Energy bounds for the spin-½ Heisenberg–XX chain with bonds from the substitution A → AB, B → BBAA

An infinite chain has spins Sₙ of length ½ (ħ = 1). A bond of type A adds 0.5 Sₙ·Sₙ₊₁ to H, and one of type B adds SˣₙSˣₙ₊₁ + SʸₙSʸₙ₊₁. The letters are those of the infinite word that A → AB, B → BBAA generates. Bound the ground-state energy per site, e.

Bounds are rounded outwards (lower ones down, upper ones up). Gaps come from the printed bounds.

The word begins ABBBAABBAABBAAABABBBAABB. The letter counts transform by [[1, 2], [1, 2]], with leading eigenvalue 3, so A and B have frequencies 1/2 and 1/2. Counting longer words in the substituted ones gives theirs likewise. Share each term equally among the windows of three spins that hold it. H is the sum of the windows' operators, so e is at least the mean of their lowest levels.

bonds | frequency | operator | lowest level
AA | 1/4 | 0.25 S₁·S₂ + 0.25 S₂·S₃ | −0.25
AB | 1/4 | 0.25 S₁·S₂ + 0.5 (Sˣ₂Sˣ₃ + Sʸ₂Sʸ₃) | −0.3004
BA | 1/4 | 0.5 (Sˣ₁Sˣ₂ + Sʸ₁Sʸ₂) + 0.25 S₂·S₃ | −0.3004
BB | 1/4 | 0.5 (Sˣ₁Sˣ₂ + Sʸ₁Sʸ₂) + 0.5 (Sˣ₂Sˣ₃ + Sʸ₂Sʸ₃) | −√2/4 ≈ −0.3536

So e ≥ −0.3011.

From above, cut the chain into blocks in symmetrized ground states, so that cut bonds average to zero. For example, open blocks have ground energies −0.375 for A, −0.500 for B, −0.808 for AAA, −0.925 for AAB, −0.873 for ABA, −0.995 for ABB, −1.046 for BAB and −1.118 for BBB. Optimized cuts give e ≤ −0.229 for blocks of up to 2 spins, −0.251 for 4, −0.256 for 6, −0.260 for 8, −0.262 for 10, −0.263 for 12 and −0.264 for 14. With up to six, the main blocks are ABBAA (33% of the spins), BABBB (33%) and AABBB (17%). After 6 substitutions A and B become blocks of 486 and 972 spins that tile the chain with the frequencies of A and B. On them, matrix-product states of bond dimension 16 have energies of at most −130.90 and −261.89, so the mean energy over the mean length gives e ≤ −0.269.

In the optimized lower bounds below, each window may pass to the next any operator on their common spins, which can beat the shares printed above. A gap is the distance to −0.269, as a fraction of |e| ≈ 0.269.

spins | words | equal shares | gap | optimized | gap | time
3 | 4 | −0.3011 | 12% | −0.3011 | 12% | 0.1 s
4 | 8 | −0.321 | 19% | −0.300 | 12% | 0.5 s
5 | 12 | −0.291 | 8.2% | −0.282 | 4.8% | 1 s
6 | 16 | −0.299 | 11% | −0.281 | 4.5% | 5 s

Hence −0.281 ≤ e ≤ −0.269. The lower bound comes from the optimized windows of six spins in this table, by a separate certificate that is not printed.